Closed-form bounds for a C₁₈H₁₄ hydrocarbon with three hexagons in the Hubbard model

The molecule is C₁₈H₁₄, with the SMILES C=C(c1ccccc1)c1cccc2ccccc12. Its 18 carbons, numbered in that order, have one π orbital each, and the 20 bonds are 1–2–…–8, 9–10–…–18, 2–9, 3–8, 9–18 and 13–18. The Hamiltonian is H = −t Σ hᵢⱼ + U Σ nᵢ↑nᵢ↓, where hᵢⱼ = Σσ (c†ᵢσ cⱼσ + h.c.) hops along a bond. Here t = 1 and U = 4, so energies are in units of t.

We bracket E₀, the lowest energy of this finite lattice model with 18 π electrons, from the bond graph and its spectrum. Working figures are rounded, while bounds come from interval arithmetic.

Bounds are rounded outwards (lower ones down, upper ones up), and working figures to the nearest. Gaps and percentages come from the printed bounds.

The graph is bipartite, with the nine atoms 1, 3, 5, 7, 9, 11, 13, 15 and 17 on one sublattice and nine on the other, so by Lieb's theorem the ground state has spin 0. Its adjacency matrix A has no zero eigenvalues, and the eigenvalues are ±x, where y = x² solves y⁹ − 20y⁸ + 163y⁷ − 707y⁶ + 1792y⁵ − 2743y⁴ + 2524y³ − 1334y² + 360y − 36 = 0. So x = 2.4199, 2.1396, 1.7321, 1.5139, 1.2007, 1 (twice), 0.7818 and 0.4708. Dropping the repulsion gives E₀ ≥ −2Σx ≥ −24.518.

At half filling the repulsion equals 2Σ(nᵢ − 1)². Shared equally among each atom's bonds, it leaves 20 dimers, whose lowest states are singlets at w/2 − √(w²/4 + 4), with w the mean of 4/degree over the two ends.

degrees | bonds | w | energy ≥
1 and 3 | 1 | 8/3 | −1.0704
2 and 2 | 9 | 2 | −1.2361
2 and 3 | 6 | 5/3 | −1.3334
3 and 3 | 4 | 4/3 | −1.4416

These add up to −25.9621, worse than dropping the repulsion. Give each atom all of its repulsion and half of each hop. Its d neighbours act as one orbital with hopping √d/2, so that star's lowest energy is 1 − √(1 + d). With one of degree 1, 12 of degree 2 and five of degree 3, E₀ ≥ −0.4143 − 12×0.7321 − 5×1.0000 = −14.1995.

Langer and Mattis's bound splits H − 18 by spin, into two copies of Tσ + Σsᵢ(nᵢσ − ½), where Tσ is one spin's hopping and sᵢ = 2nᵢ,−σ − 1 = ±1 is conserved. With s the diagonal matrix of those signs, each is at least −½tr√(A² + 1 − (As + sA)). Changing sign on one sublattice reverses only the last term, so by concavity it can be dropped:
E₀ ≥ 18 − tr√(A² + 1) ≈ 18 − 2(2.6184 + 2.3618 + 2.0000 + 1.8144 + 1.5626 + 2×1.4142 + 1.2693 + 1.1053) = −13.1204, and the certified bound is E₀ ≥ −13.121.

For upper bounds, let the two spins fill the negative levels of −A with opposite staggered potentials ±Δ. At Δ = 1.5, with ω = √(x² + Δ²), each eigenvalue ±x contributes −x²/ω to the hopping energy and Δ/ω to the total staggered moment.

x | eigenvalues | ω | x²/ω | Δ/ω
2.4199 | 2 | 2.8471 | 2.0568 | 0.5269
2.1396 | 2 | 2.6130 | 1.7520 | 0.5741
1.7321 | 2 | 2.2913 | 1.3094 | 0.6547
1.5139 | 2 | 2.1312 | 1.0754 | 0.7038
1.2007 | 2 | 1.9214 | 0.7503 | 0.7807
1.0000 | 4 | 1.8028 | 0.5547 | 0.8320
0.7818 | 2 | 1.6915 | 0.3613 | 0.8868
0.4708 | 2 | 1.5721 | 0.1410 | 0.9541

The hopping energy is −17.1112, and the moment per atom is m = 0.74946. Each atom's double occupancy is (1 − mᵢ²)/4, and uneven moments only lower the total, so this spin-density wave's repulsion is at most 18(1 − m²) ≈ 7.8896, and E₀ ≤ −9.221. A self-consistent unrestricted determinant reaches −9.257, with |n↑ − n↓| = 0.88 (1), 0.77 (10, 12, 14), 0.76 (4, 5, 6, 7, 8, 11, 15, 16, 17), 0.69 (2), 0.68 (3, 9, 18) and 0.67 (13) on the atoms in brackets.

A product of singlets puts the six-electron ground state on the hexagons {3, 4, 5, 6, 7, 8} and {9, 10, 11, 12, 13, 18} (at most −3.6687 each) and the two-electron one on 1–2, 14–15 and 16–17 (2 − √8 = −0.8284 each). The other five bonds average to zero, so E₀ ≤ −9.822.

With the product of singlets, −13.121 ≤ E₀ ≤ −9.822, a gap of 34% of that state's binding energy from separate atoms. The ground state is also a trial state at any other U′, with energy E₀ + (U′ − 4)D, where D = Σ⟨nᵢ↑nᵢ↓⟩. Langer and Mattis's bound is −20.527 at U′ = 1 and −6.338 at U′ = 11.5, so (−6.338 + 9.822)/7.5 ≤ D ≤ (−9.822 + 20.527)/3. The mean double occupancy D/18 therefore lies between 0.025 and 0.199.